Ground-state conditions that use the Hamiltonian: 6 electrons in 6 orbitals of the cation BC=C=[OH+] with its C3–O bond stretched to 2.15 Å

The cation C₂H₄BO⁺ (SMILES BC=C=[OH+], with its heavy atoms numbered from the left), with its C3–O bond stretched from 1.22 to 2.15 Å. Bond lengths in Å: O–H8 0.98. We keep 6 electrons in 6 atom-centred combinations of RHF/6-31G orbitals, and freeze the other 22. They are 1 = sp(C3→O), 2 = p(O→C3), 3 = sp(O→H8), 4 = s(H8), 5 = p(O), 6 = p(C3).

H = Σ h_pq E_pq + ½ Σ (pq|rs)(E_pq E_rs − δ_qr E_ps), where E_pq = a_p†a_q + b_p†b_q, and a and b annihilate up and down electrons. Our bounds are for this finite model, defined by these rounded integrals, with h_pq = h_qp, (pq|rs) = (qp|rs) = (rs|pq) and all others zero. Repulsion integrals under 2 were replaced by their mean field. All energies are in millihartree.
h11 = −2422, h22 = −3758, h33 = −4267, h44 = −2607, h55 = −3743, h66 = −1797, h12 = −35, h13 = −29, h14 = −22, h16 = 7, h23 = −47, h24 = −10, h26 = 3, h34 = −434, h36 = −1, h46 = 1, h56 = 1
(11|11) = 704, (11|22) = 327, (11|33) = 288, (11|44) = 216, (11|55) = 294, (11|66) = 556, (22|22) = 795, (22|33) = 786, (22|44) = 416, (22|55) = 721, (22|66) = 249, (33|33) = 1059, (33|44) = 538, (33|55) = 798, (33|66) = 222, (44|44) = 785, (44|55) = 422, (44|66) = 177, (55|55) = 811, (55|66) = 229, (66|66) = 585
(12|12) = 6, (16|16) = 78, (23|23) = 79, (24|24) = 7, (25|25) = 41, (34|34) = 18, (35|35) = 81, (45|45) = 6
(11|13) = −2, (11|14) = −4, (11|23) = 16, (11|24) = 14, (22|12) = −24, (22|13) = 7, (22|14) = −2, (22|16) = −2, (22|23) = 5, (22|24) = 13, (22|34) = −15, (22|56) = −6, (33|12) = −30, (33|13) = 11, (33|14) = −5, (33|16) = −2, (33|23) = −4, (33|24) = 7, (33|56) = −9, (44|12) = −7, (44|13) = 5, (44|14) = −13, (44|23) = −9, (44|24) = −12, (44|34) = 45, (44|56) = −2, (55|12) = −24, (55|13) = 8, (55|14) = −2, (55|16) = −2, (55|23) = −7, (55|24) = 10, (55|34) = −15, (55|56) = −8, (66|12) = −4, (66|13) = −2, (66|14) = −4, (66|23) = 10, (66|24) = 10, (66|56) = −3
(12|23) = 5, (12|34) = 2, (13|23) = −6, (14|23) = 2, (15|16) = 2, (15|25) = −2, (16|25) = 4, (16|26) = 3, (16|35) = 3, (16|45) = 2, (23|24) = 4, (24|34) = −3, (25|35) = 6, (25|45) = 2, (35|36) = −2, (35|45) = 4

We want to raise a lower bound on the energy E of the lowest singlet by using that it is an eigenstate, and not just any state. The variational 2-RDM (two-electron reduced density matrix) lower bound, or bootstrap, is a semidefinite program. Its unknowns are the one- and two-body moments (expectation values), and it minimizes ⟨H⟩ under conditions that the true state meets. The moments that it finds, the minimizer, need not be those of any state. They can be taken real, and averaged over spin rotations. They obey the sum rules ⟨N⟩ = 6, ⟨E_pq N⟩ = 6⟨E_pq⟩ and ⟨S²⟩ = 0, with ⟨b_p†a_q S₊⟩ = 0 since S₊ = Σ a_p†b_p annihilates a singlet. The usual conditions are ⟨O†O⟩ ≥ 0 for every O that removes two electrons (the P condition), adds two (Q) or moves one (G), and each splits into a singlet and a triplet block by the spin of O. We first tried the removal, attachment and spin-flip conditions below on top of P, Q and G, with thresholds just under the exact ones, but together they closed under 1% of the gap. So, to give them more to do, we start with P alone. At each step we try further conditions, going on to larger ones, up to a limit, if none gains much. We shortlist them by their results, and from that list keep the cheapest that gains at least nine tenths as much as the best.

For orbital 1, say, α1 = a1†a1, β1 = b1†b1, α1′ = 1 − α1, n1 = E11, m1 = 2 − n1, q1 = n1 − 1, S1 is its spin, and z1, s1 and d1 project on zero, single and double occupation. A configuration lists the number of electrons in each orbital. The upper bound comes from a trial state, here the lowest singlet eigenvector, at −13831.134. Its main configurations, with their weights rounded down, are 111120 35.6%, 112020 29.9%, 202020 11.6%, 201120 9.3%, 110220 4.5%, 021120 2.4%. Numbers are computed in floating point unless they are called proved. Proved bounds are rounded outwards. Unproved energies and gains can be off by 1 in their last digit, as we round them so that they add up. Working uses the printed numbers, an expectation value given without working uses the unrounded moments, and a 0 may be a small number rounded.

If O takes the state into sectors whose energies are all at least E + Δ, then ⟨O†[H, O]⟩ ≥ Δ⟨O†O⟩. With O a combination of single annihilators (removal) or creators (attachment), this is a matrix condition on the two-body moments, as in the extended Koopmans theorem. For spin flips, O is a combination of the a_p†b_q, and we add the same inequality for O†, which cancels the three-body terms.

We need proved thresholds Δ. The trial state proves E ≤ −13831.133, and P, Q and G prove these bounds on the neighbouring sectors, all rounded outwards.
Removing an electron gives a doublet, at least −13163.794. So removal energies are at least −13163.794 − (−13831.133) ≥ 667.
Adding an electron gives a doublet, at least −14064.552. So attachment energies are at least −14064.552 − (−13831.133) ≥ −234.
Flipping a spin gives a triplet, at least −13818.913. So spin-flip energies are at least −13818.913 − (−13831.133) ≥ 12.

Step 1. P alone gives −16250.806, which leaves a gap of 2419.672. We show a few of the moments, rounded, in units of 10⁻³. We mostly pick ones that differ a lot from the trial state's, or that a test below depends on.
moment | meaning | trial state | minimizer
q1 | excess electrons in sp(C3→O) | 168 | 1883
s1 | sp(C3→O) singly occupied | 722 | 2881
z5 | p(O) empty | 4 | 999
q1q3 | excess electrons in sp(C3→O) times excess electrons in sp(O→H8) | 94 | 8541
q2m5 | excess electrons in p(O→C3) times holes in p(O) | 15 | −1743
S1·S3 | spin correlation of sp(C3→O) and sp(O→H8) | −16 | −1971
E32 | an electron from p(O→C3) to sp(O→H8) | 10 | −198
Against the trial state, the minimizer changes the terms of H that move no electrons by −2539.20. Among the others, it saves most on moving an electron from p(O→C3) to sp(O→H8) (−10.64), then an electron from sp(C3→O) to s(H8) (−10.09), then a pair from sp(O→H8) to s(H8) (−5.78).

The largest Δ at which each condition holds in the trial state is 724 for removal, −204 for attachment and 31 for spin flips, and in the minimizer 1050, −684 and −2. That leaves out the eigenvectors of the right-hand side's matrix with eigenvalues under 0.0001.

At each step we search separately for broken removal, attachment and spin-flip inequalities, and reserve up to two numbered tests for them in this step, and up to one in each later step, even if other kinds of test promise more. To find the other numbered tests, we scan thousands of simple inequalities at the minimizer, and pick a few that it breaks, favouring short ones with a large estimated gain. For contrast, we sometimes add one that it meets.

(1) This tests the energy of adding an electron to p(O), with O = a5†. We write out the commutator's largest terms, with the moments as plain numbers, and add the others last.
⟨O†[H, O]⟩ = ⟨378.75 q3m5 − 811 z5 − 380.5 m5 + 350.25 q2m5 + 147 q1m5 + 209.5 q4m5 − 24 E21m5 + …⟩ = 378.75(3.4398) − 811(0.9993) − 380.5(1.9993) + 350.25(−1.7434) + 147(3.7661) + 209.5(−1.4626) − 24(1.1208) + (−24.46) ≈ −683.12
⟨O†O⟩ = ⟨½ m5⟩ = 0.9996
With Δ = −234, ⟨O†[H, O]⟩ − Δ⟨O†O⟩ = −683.12 + 234(0.9996) ≈ −449.21, which is impossible. The trial state gives 2.52.

(2) This tests the energy of flipping a spin in sp(C3→O), p(O→C3) and s(H8), with O = 5 a1†b1 + 4 a2†b2 + a2†b4.
⟨[O†, [H, O]]⟩ = ⟨(10721/6) E32 + 190 E21q3 + (1865/6) E43 + (10367/3) S2·S3 + 122.75 q2m5 − 264 E32q1 + 94.75 q3q4 + …⟩ = (10721/6)(−0.1984) + 190(1.8484) + (1865/6)(0.8421) + (10367/3)(−0.0665) + 122.75(−1.7434) − 264(−0.7468) + 94.75(−1.9753) + 420.78 ≈ 245.41
⟨O†O + OO†⟩ = ⟨½ + 25 s1 + 16 s2 − ½ q2q4 + (160/3) S1·S2 + ⅔ S2·S4 − (22/3) E42 + 8 E42m2 − (10/3) E42q1 − (20/3) E12E41⟩ = 74.1208
With Δ = 12, ⟨[O†, [H, O]]⟩ − Δ⟨O†O + OO†⟩ = 245.41 − 12(74.1208) ≈ −644.04, which is impossible. The trial state gives 477.89. Mixing in 644.04/1121.93 ≈ 57% of the trial state would repair it, so alone it can close at most that much of the gap.

(3) This tests a diagonal element of Q on sp(C3→O), with u = a1†b1†.
⟨u†u⟩ = ⟨α1′β1′⟩ = ⟨1 − α1 − β1 + α1β1⟩ = 1000 − 1441 − 1441 + 1 = −1881, which is impossible. The trial state gives 55.

Erdahl's T1 condition is ⟨O†O + OO†⟩ ≥ 0 for any sum O of products of three annihilators. The three-body terms cancel. Braces limit O to some orbitals.
A condition's cost is its number of Lagrange multipliers: one for an equation or inequality, and r(r + 1)/2 for each spin block with r rows, which makes 2034 for P, Q and G. Its least eigenvalue is that of its matrix at the current minimizer, in the moments' units, with a row for each distinct product of operators. Its gain is the rise in the bound when we add it and solve again.
To search for good orbitals for a type of condition, we estimate the gains of many choices, solve with up to three of the most promising, and list the best. Other candidates may just take the orbitals of a numbered test. In all we solve with 14 conditions, and list 12.
condition | cost | least eigenvalue | gain
(3) alone | 1 | – | 646.802
(1) alone | 1 | – | 415.011
(2) alone | 1 | – | 95.845
(3) for every choice of orbitals | 6 | – | 1199.563
removal energies ≥ 667 | 21 | – | 0.000
attachment energies ≥ −234 | 21 | – | 722.312
T1 on {1,2,6} | 37 | −1992 | 1335.243
triplet Q | 120 | −500 | 1473.924
singlet Q | 231 | −1995 | 1829.105
singlet G | 666 | −5991 | 2369.472
triplet G | 666 | −2995 | 1904.440
spin-flip energies ≥ 12 | 666 | – | 355.780
We keep singlet G, and the gap falls to 50.200.

Step 2.
moment | meaning | trial state | minimizer
m5 | holes in p(O) | 37 | 415
q1 | excess electrons in sp(C3→O) | 168 | 253
S1·S5 | spin correlation of sp(C3→O) and p(O) | −4 | −218
S2·S5 | spin correlation of p(O→C3) and p(O) | 3 | −147
E25² | a pair from p(O) to p(O→C3) | −59 | −585

(4) This tests the energy of flipping a spin in p(O), with O = a5†b5.
⟨[O†, [H, O]]⟩ = ⟨(328/3) S2·S5 + 24 E65 − (32/3) E45E53 + (16/3) E43m5 + 216 S3·S5 − 16 E35E52 + 9 E65q3 + …⟩ = (328/3)(−0.147) + 24(0.1152) − (32/3)(0.1995) + (16/3)(0.3457) + 216(0.0043) − 16(0.0368) + 9(0.0506) + (−0.18) ≈ −12.98
⟨O†O + OO†⟩ = ⟨m5 − 2 z5⟩ = 0.5125
With Δ = 12, ⟨[O†, [H, O]]⟩ − Δ⟨O†O + OO†⟩ = −12.98 − 12(0.5125) = −19.13, which is impossible. The trial state gives 6.19. So alone it can close at most 19.13/25.32 ≈ 76% of the gap.

(5) X = q1 + n6, the electrons in sp(C3→O) and p(C3) less 1, takes integer values, so X² ≥ X.
⟨X⟩ = ⟨q1 + n6⟩ = 253 + 18 = 271
⟨X²⟩ = ⟨1 + n6 − s1 + 2 d6 + 2 q1n6⟩ = 1000 + 18 − 806 + 2(3) + 2(−10) = 198
⟨½X(X − 1)⟩ = ½(198) − ½(271) = −36.5, which is impossible. The trial state gives 46.

We can ask that a few orbitals have a positive reduced density matrix, with only the electron numbers and spins that the other orbitals can complete. Its higher moments are new unknowns, shared with any other condition on those orbitals. The stability condition is ⟨[O†, [H, O]]⟩ ≥ 0 for every combination O of the E_pq, which keeps N and S and so can't lower the energy. A density matrix has a row for each allowed state. Higher moments are chosen to make the least eigenvalue as large as possible, even where kept conditions share them.
We solve with 13 conditions, and list 11.
condition | cost | least eigenvalue | gain
(4) alone | 1 | – | 2.727
(5) for every choice of orbitals | 15 | – | 4.226
density matrix of {1,6} | 15 | −8.6 | 3.383
attachment energies ≥ −234 | 21 | – | 0.000
removal energies ≥ 667 | 21 | – | 0.000
T1 on {2,5,6} | 37 | −289 | 10.056
triplet Q | 120 | −2.2 | 0.249
singlet Q | 231 | −371 | 34.791
spin-flip energies ≥ 12 | 666 | – | 14.380
triplet G | 666 | −226 | 18.849
stability condition | 666 | – | 0.000
The last addition has cut the gain of attachment energies ≥ −234 from 722.312 to 0.000. We keep singlet Q, and the gap falls to 15.409.

Step 3.
moment | meaning | trial state | minimizer
m5 | holes in p(O) | 37 | 110
s3 | sp(O→H8) singly occupied | 489 | 507
S3·S4 | spin correlation of sp(O→H8) and s(H8) | −365 | −392
S5·S6 | spin correlation of p(O) and p(C3) | −20 | −58
E25² | a pair from p(O) to p(O→C3) | −59 | −116

(6) The spin of s(H8) can couple to sp(O→H8) only while that holds one electron, and S3·S4 is −¾ in a singlet and ¼ in a triplet. So S3·S4 ≥ −¾ s3.
⟨¾ s3 + S3·S4⟩ = ¾(507) + (−392) = −11.75, which is impossible. The trial state gives 1.2.

(7) The spin of p(C3) can't pair fully with p(O→C3) and p(O) at once. They have spin j ≤ 1, and its product with a spin ½ is at least −(j + 1)/2. So S6·(S2 + S5) ≥ −s6.
⟨s6 + S2·S6 + S5·S6⟩ = 63 + (−3) + (−58) = 2, so it holds. The trial state gives 4.3.

We solve with 10 conditions, and list 8.
condition | cost | least eigenvalue | gain
(6) alone | 1 | – | 2.325
density matrix of {3,4} | 15 | −2.0 | 2.358
attachment energies ≥ −234 | 21 | – | 0.000
removal energies ≥ 667 | 21 | – | 0.000
T1 on {1,2,6} | 37 | −13 | 3.336
triplet Q | 120 | −4.9 | 1.604
spin-flip energies ≥ 12 | 666 | – | 0.000
triplet G | 666 | −17 | 4.738
The last addition has raised the gain of triplet Q from 0.249 to 1.604. We keep triplet G, and the gap falls to 10.671.

Step 4. The unit is now 10⁻⁴.
moment | meaning | trial state | minimizer
m5 | holes in p(O) | 367 | 909
s4 | s(H8) singly occupied | 4893 | 4951
q3m5 | excess electrons in sp(O→H8) times holes in p(O) | 184 | 412
S5·S6 | spin correlation of p(O) and p(C3) | −203 | −488
E65 | an electron from p(O) to p(C3) | 2070 | 2467
Against the trial state, the minimizer changes the terms of H that move no electrons by −16.89. Among the others, it saves most on moving an electron from p(O) to p(C3) (−2.48), then a pair from sp(C3→O) to p(C3) (−1.63), then a pair from p(O→C3) to sp(O→H8) (−1.35).

(8) X = α3 + β3 + α4 + β4 − α5′ − 1 takes integer values, so X(X − 1) ≥ 0.
⟨½X(X − 1)⟩ = ⟨1 − α3 − β3 − α4 − β4 + 2 α5′ + α3β3 + α3α4 + β3α4 + α3β4 + β3β4 − α3α5′ − β3α5′ + α4β4 − α4α5′ − β4α5′⟩ = 10000 − 6985 − 6985 − 3019 − 3019 + 2(455) + 4517 + 6 + 2475 + 2475 + 6 − 309 − 352 + 544 − 170 − 125 = −31, which is impossible. The trial state gives 14. So alone it can close at most 31/45 ≈ 69% of the gap.

(9) An orbital that is empty or doubly occupied acts as a spin ½ (Anderson's pseudospin), which adding a pair flips. W = ¼[(n1 − 1)(n5 − 1) − (E15² + E51²)] is a product of the pseudospins of sp(C3→O) and p(O). It is ¼ or −¾ if neither is singly occupied, and otherwise 0. So W ≤ ¼(1 − s1).
⟨¼(1 − s1) − W⟩ = ⟨¼ − ¼ q1 − ¼ s1 + ¼ q1m5 + ½ E15²⟩ = 2500 − ¼(1753) − ¼(7150) + ¼(−344) + ½(−336) = 20.25, so it holds. The trial state gives 147.

T2 is like T1, but for products of a creator followed by two annihilators. T2′ extends T2 by letting each of its two squares add its own single annihilators, on any of the same orbitals, to O. Three sets in braces give the orbitals for each of O's three factors.
We solve with 14 conditions, and list 10.
condition | cost | least eigenvalue | gain
(8) alone | 1 | – | 0.185
attachment energies ≥ −234 | 21 | – | 0.000
removal energies ≥ 667 | 21 | – | 0.000
T1 on {1,2,6} | 37 | −119 | 2.157
(8) for every choice of orbitals | 60 | – | 0.185
triplet Q | 120 | −18 | 0.338
T2′ on {1,2}†{2}{5,6} | 146 | −132 | 1.984
T1 on {1,2,5,6} | 220 | −141 | 4.080
density matrices of {1,2,5}, {1,3,4} and {2,3,4} | 315 | −9.7 | 6.200
spin-flip energies ≥ 12 | 666 | – | 0.000
We keep the density matrices of {1,2,5}, {1,3,4} and {2,3,4}, and the gap falls to 4.471.

Step 5.
moment | meaning | trial state | minimizer
m5 | holes in p(O) | 367 | 628
q1n6 | excess electrons in sp(C3→O) times electrons in p(C3) | −111 | −247
S5·S6 | spin correlation of p(O) and p(C3) | −203 | −320
E65 | an electron from p(O) to p(C3) | 2070 | 2316
E43m5 | an electron from sp(O→H8) to s(H8), times holes in p(O) | 309 | 507

(10) X = α1 + α2 + α6 − 1 takes integer values, so X(X − 1) ≥ 0.
⟨½X(X − 1)⟩ = ⟨1 − α1 − α2 − α6 + α1α2 + α1α6 + α2α6⟩ = 10000 − 5845 − 4225 − 247 + 80 + 77 + 144 = −16, which is impossible. The trial state gives 7.1. So alone it can close at most 16/23.1 ≈ 69% of the gap.

(11) This tests the amplitude for moving an electron from sp(O→H8) to s(H8) with the Q operators u = b3†b5†, v = b4†b5† and w = b2†b5†.
⟨u†u⟩ = ⟨β3′β5′⟩ = ⟨β5′ − β3β5′⟩ = 314 − 230 = 84
⟨v†v⟩ = ⟨β4′β5′⟩ = ⟨β5′ − β4β5′⟩ = 314 − 116 = 198
⟨w†w⟩ = ⟨β2′β5′⟩ = ⟨β5′ − β2β5′⟩ = 314 − 214 = 100
⟨u†v⟩ = ⟨−b4†b3β5′⟩ = −134
⟨u†w⟩ = ⟨−b3†b2β5′⟩ = 6
⟨v†w⟩ = ⟨−b4†b2β5′⟩ = 30
For O = 6u + 4v − w, ⟨O†O⟩ = 36(84) + 16(198) + 100 + 48(−134) − 12(6) − 8(30) = −452, which is impossible. The trial state gives 128. So alone it can close at most 452/580 ≈ 78% of the gap.

We solve with 12 conditions, and list 10.
condition | cost | least eigenvalue | gain
(11) alone | 1 | – | 0.029
(10) alone | 1 | – | 0.181
removal energies ≥ 667 | 21 | – | 0.000
attachment energies ≥ −234 | 21 | – | 0.000
T1 on {1,2,6} | 37 | −23 | 0.220
density matrix of {1,2,6} | 105 | −2.3 | 1.267
triplet Q | 120 | −19 | 0.152
T1 on {1,2,5,6} | 220 | −40 | 0.814
density matrices of {1,2,3}, {1,2,6} and {1,5,6} | 315 | −2.9 | 1.808
spin-flip energies ≥ 12 | 666 | – | 0.000
We keep the density matrices of {1,2,3}, {1,2,6} and {1,5,6}, and the gap falls to 2.663.

How much does the threshold matter? The least attachment energy, from the sectors' lowest eigenvalues, is −224.0. We impose the attachment condition with several thresholds, valid or not.
Δ | bound at the start | with our other additions
−284 | −15610.553 | −13833.797
−234 | −15528.494 | −13833.797
−200 | −15473.120 | −13833.756
−175 | −15432.450 | −13827.788
−105 | −15318.167 | over 100 above the trial state
From Δ = −175 on, a result lies above the trial state's −13831.134. So a threshold that is only guessed can give a false bound.

Our five additions cost 2193. Leaving out each addition in turn would lose 22.161, 1.473, 0.355, 2.264 and 1.808. For comparison, P, Q and G leave 10.333 alone, or 0.261 with all of T2′.

For the conditions that we kept, the Lagrange multipliers write H as a constant plus terms with nonnegative expectation values (a sum-of-squares certificate, too long to print). Rounding them and the trial state, checking in exact arithmetic and rounding the result outwards proves −13833.798 ≤ E ≤ −13831.133.
Evaluating the certificate in the trial state shows where the remaining gap is, rounded so as to add up: 0.335 in P, 1.047 in singlet G, 0.112 in singlet Q, 0.156 in triplet G, 0.401 in the density matrices of {1,2,5}, {1,3,4} and {2,3,4} and 0.612 in the density matrices of {1,2,3}, {1,2,6} and {1,5,6}.